Rydberg blockade on a trivalent cage of 4 quadrilaterals, 4 pentagons and 4 hexagons, at detuning Δ = 1

Among 20 atoms, the blockaded pairs are the path 1–2–…–20, 1–4, 1–20, 2–16, 3–8, 5–19, 6–12, 7–11, 9–15, 10–14, 13–18, 17–20. No such pair may be doubly excited. In units of half the Rabi frequency, H = −Σ σˣᵢ − Δk on the allowed configurations, where k counts excited atoms and Δ = 1. Bound the lowest energy E₀.

Bounds, including those on Hψ/ψ, ⟨k⟩ and the cliques' levels, are rounded outwards (lower ones down, upper ones up). Widths come from the printed bounds.

Keeping the blockade only inside the cliques {1,2}, {3,4}, {5,6}, {7,8}, {9,10}, {11,12}, {13,14}, {15,16}, {17,18}, {19,20} enlarges the space, which can only lower the energy. Each clique is then a superatom whose drive grows as √size, with lowest level −(1 + √(1 + 4×2))/2 = −2, so E₀ ≥ −10×2 = −20.

Off-diagonal elements are ≤ 0, so E₀ ≥ min Hψ/ψ for any ψ > 0 (Barta). The N(k) configurations with k excitations leave at most F(k) atoms free to be excited. Take ψ = 0.93ᵏ. Then Hψ/ψ (last column) is lowest for an excited set that leaves the most free:
k | N | such a set | its free atoms | F | −k/0.93 − k − 0.93F ≥
0 | 1 | {} | {1…20} | 20 | −18.6
1 | 20 | {1} | {3,5…19} | 16 | −16.96
2 | 160 | {1,3} | {5,6,7,9…19} | 14 | −17.18
3 | 660 | {1,3,5} | {7,9…18} | 11 | −16.46
4 | 1514 | {2,4,17,19} | {6…15} | 10 | −17.61
5 | 1952 | {1,3,5,7,12} | {9,10,14…18} | 7 | −16.89
6 | 1372 | {1,3,5,7,12,18} | {9,10,14,15,16} | 5 | −17.11
7 | 488 | {1,3,5,7,9,12,14} | {16,17,18} | 3 | −17.32
8 | 79 | {2,4,6,8,13,15,17,19} | {10,11} | 2 | −18.47
9 | 4 | {1,3,5,7,9,12,14,16,18} | {} | 0 | −18.68
So this ψ gives E₀ ≥ −18.68. From above, ψ = 0.95ᵏ weights the rows by N×0.9025ᵏ ≈ 1, 18.1, 130, 485, 1004, 1169, 741, 238, 34.8, 1.59. The unrounded weights give ⟨k⟩ ≥ 4.7084, so E₀ ≤ −(1 + 2/0.95)⟨k⟩ ≤ −14.62.

Now let ψ be any function of k. Barta gives E₀ ≥ −17.25 if every ratio r(k) = ψ(k+1)/ψ(k) has F(k)r(k) ≤ 17.25 − k − k/r(k−1). Rounding each down:
  r(0) = 17.25/20 → 0.862
  r(1) = (17.25 − 1 − 1/0.862)/16 → 0.943
  r(2) = (17.25 − 2 − 2/0.943)/14 → 0.937
  r(3) = (17.25 − 3 − 3/0.937)/11 → 1.004
  r(4) = (17.25 − 4 − 4/1.004)/10 → 0.926
  r(5) = (17.25 − 5 − 5/0.926)/7 → 0.978
  r(6) = (17.25 − 6 − 6/0.978)/5 → 1.023
  r(7) = (17.25 − 7 − 7/1.023)/3 → 1.135
  r(8) = (17.25 − 8 − 8/1.135)/2 → 1.1
and finally 17.25 − 9 − 9/1.1 ≈ 0.068 ≥ 0. This is a tridiagonal eigenproblem with squared off-diagonals (k+1)F(k) = 20, 32, 42, 44, 50, 42, 35, 24, 18. Rayleigh's upper bound replaces F(k) by its mean (k+1)N(k+1)/N(k), giving 20, 2²×160/20 ≈ 32.0, 3²×660/160 ≈ 37.1, 4²×1514/660 ≈ 36.7, 5²×1952/1514 ≈ 32.2, 6²×1372/1952 ≈ 25.3, 7²×488/1372 ≈ 17.4, 8²×79/488 ≈ 10.4, 9²×4/79 ≈ 4.10.

Barta's and Rayleigh's bounds, each optimized separately, with parameters counted after symmetry and widths relative to the 6.2189 that driving provably gains below −9:
  ψ(k), from the two tridiagonal eigenvalues (9 parameters): [−17.2456, −14.6839], 41%
  a factor per excited atom (4 parameters): [−18.5537, −14.6380], 63%
  × a function of k (12 parameters): [−17.2101, −14.7010], 40%
  × a factor per free atom (16 parameters, 0.2 s): [−15.8446, −15.0548], 13%
  × second-neighbour pair factors (24 parameters, 0.1 s): [−15.6588, −15.0816], 9.3%
  eigenvector (all 6250 configurations): [−15.2190, −15.2189]

Elsewhere ψ(k) gives [−4.23, −4.15] at Δ = −4, [−12.30, −10.73] at Δ = 0, [−23.79, −20.66] at Δ = 2 and [−180.89, −180.20] at Δ = 20. For large Δ the ends approach −9Δ − 18/Δ and −9Δ − 4.10/Δ.